Ground-state bootstrap of an anharmonic well in a magnetic field

A spinless particle of unit mass and charge moves in ℝ², with ħ = 1, in a uniform field B = 0.5 across the plane. H = ½(p − A)² + V, with A = ½B(−y, x) and
  V = −(x² + y²) + 0.5(x² + y²)² − 0.5x²y².
Bound the ground energy E₀ on both sides.

Bounds, including those on V and trial energies, are rounded outwards (lower ones down, upper ones up). Widths and growth factors come from the printed numbers, and keep two significant digits.

Expanded,
  H = 0.5p_x² + 0.5p_y² − 0.25xp_y + 0.25yp_x + 0.5x⁴ + 0.5x²y² + 0.5y⁴ − 0.96875x² − 0.96875y².
Means are averaged over the symmetries (x, y) → (−x, −y); y → −y with complex conjugation; (x, y) → (y, −x). The equations of motion are
  i[H, x] = p_x + 0.25y
  i[H, y] = p_y − 0.25x
  i[H, p_x] = 0.25p_y − 2x³ − xy² + 1.9375x
  i[H, p_y] = −0.25p_x − x²y − 2y³ + 1.9375y
and stationarity gives
  O = xp_x: (16⟨p_x²⟩ + 4⟨xp_y⟩ + 4⟨yp_x⟩ − 32⟨x⁴⟩ − 16⟨x²y²⟩ + 31⟨x²⟩)/16 = 0
  O = yp_y: (16⟨p_y²⟩ − 4⟨xp_y⟩ − 4⟨yp_x⟩ − 16⟨x²y²⟩ − 32⟨y⁴⟩ + 31⟨y²⟩)/16 = 0
No operator lowers the ground energy, so ⟨O†[H, O]⟩ ≥ 0:
  O = x − iy: −⟨xp_y⟩ + ⟨yp_x⟩ + 0.25⟨x²⟩ + 0.25⟨y²⟩ + 1 ≥ 0
  O = p_x + ip_y: (−4⟨p_x²⟩ − 4⟨p_y²⟩ + 32⟨x³p_y⟩ − 16⟨x²yp_x⟩ + 16⟨xy²p_y⟩ − 32⟨y³p_x⟩ − 31⟨xp_y⟩ + 31⟨yp_x⟩ + 56⟨x²⟩ + 56⟨y²⟩ − 31)/16 ≥ 0
  O = p_x − ip_y: (4⟨p_x²⟩ + 4⟨p_y²⟩ − 32⟨x³p_y⟩ + 16⟨x²yp_x⟩ − 16⟨xy²p_y⟩ + 32⟨y³p_x⟩ + 31⟨xp_y⟩ − 31⟨yp_x⟩ + 56⟨x²⟩ + 56⟨y²⟩ − 31)/16 ≥ 0
  O = p_x − ix: (−32⟨p_x²⟩ + 8⟨xp_y⟩ − 8⟨yp_x⟩ − 64⟨x⁴⟩ − 32⟨x²y²⟩ + 158⟨x²⟩ + 16⟨y²⟩ − 15)/32 ≥ 0
  O = p_y − iy: (−32⟨p_y²⟩ + 8⟨xp_y⟩ − 8⟨yp_x⟩ − 32⟨x²y²⟩ − 64⟨y⁴⟩ + 16⟨x²⟩ + 158⟨y²⟩ − 15)/32 ≥ 0
Products of x and p are Weyl-ordered.

The lowest Landau level and V ≥ −0.667, which a sum of squares proves, give E₀ ≥ −0.417. With mixed moments, H equals −0.37 + Σ v†Gv, where the positive pivots of G's Gaussian elimination show that it is a sum of squares:
  v = (y², x², 1), G = [0.5, 0.25, −0.584375; 0.25, 0.5, −0.584375; −0.584375, −0.584375, 0.97], pivots ≈ 0.50, 0.38, 0.059
    v†Gv = 0.5x⁴ + 0.5x²y² + 0.5y⁴ − 1.16875x² − 1.16875y² + 0.97
  v = (p_y, ip_x, iy, x), G = [0.5, −0.2, −0.3, −0.125; −0.2, 0.5, 0.125, 0.3; −0.3, 0.125, 0.2, 0.08; −0.125, 0.3, 0.08, 0.2], pivots ≈ 0.50, 0.42, 0.020, 0.020
    v†Gv = 0.5p_x² + 0.5p_y² − 0.25xp_y + 0.25yp_x + 0.2x² + 0.2y² − 0.6
So E₀ ≥ −0.37.

By themselves, squares O†O with O above weight 2 add nothing, since their leading terms can't cancel. They count in the rows that impose both ⟨O†O⟩ ≥ 0 and ⟨O†[H, O]⟩ ≥ 0. The weights are 1 for x and y and 2 for each momentum. The table has the least and greatest ⟨H⟩ that the constraints allow, for all O up to a weight, from exactly checked semidefinite duals. The width between them is relative to E₀ − min V ≈ 0.984.

constraints | free moments | lower | upper | width | seconds
squares only | 5 | −0.279 | none | — | 0.01
both, weight 2 | 5 | −0.279 | 0.701 | 1.0 | 0.02
both, weight 3 | 10 | 0.300 | 0.497 | 0.20 | 0.04
both, weight 4 | 16 | 0.31713 | 0.3273 | 0.010 | 0.09
both, weight 5 | 25 | 0.3172997 | 0.317344 | 4.5×10⁻⁵ | 0.4
both, weight 6 | 35 | 0.317300988 | 0.31730144 | 4.6×10⁻⁷ | 2

A trial state with 46 oscillator states a mode gives E₀ ≤ 0.317301007. With constraints left out at weight 4, each bound's distance from the opposite end of the best interval, [0.317300988, 0.317301007], grows by the factor in brackets:

restriction | lower | upper
momenta appear in no product | 0.284 (×190) | 0.700 (×38)
no product of two momenta | 0.3159 (×8.2) | 0.336 (×1.9)
no O above weight 2 mixes variables | 0.300 (×100) | 0.395 (×7.8)
⟨O†[H, O]⟩ ≥ 0 only to weight 3, stationarity kept | 0.300 (×100) | 0.497 (×18)
⟨O†O⟩ only to weight 3 | 0.301 (×95) | 0.419 (×10)

With ⟨H⟩ at most the trial state's energy, the constraints bound other means, beside uncertified values.

mean of | certified at weight 4 | an optimum with squares only
L = xp_y − yp_x | [0.0007, 0.0024] | 0 within 10⁻⁴
x² + y² | [1.0225, 1.0253] | 1.56
(x² + y²)² | [1.7702, 1.7749] | 2.45

The trial states (x + iy)ᵐ exp(−(x² + y²)/4v) have energies
  m = 0: 0.25/v − 1.9375v + 3.5v² ≤ 0.393 at v = 0.45
  m = 1: 0.5/v − 0.25 − 3.875v + 10.5v² ≤ 1.105 at v = 0.36
At B = 0, weight 4 and a trial state put the ground energy in [0.28504, 0.28521], so the diamagnetic shift is in [0.032090, 0.032262]. In other fields, at weight 4:

B | E₀ | ⟨xp_y − yp_x⟩
0.25 | [0.293, 0.304] | [−0.006, 0.012]
0.75 | [0.3565, 0.3658] | [−0.002, 0.016]
1 | [0.4103, 0.4188] | [−0.001, 0.018]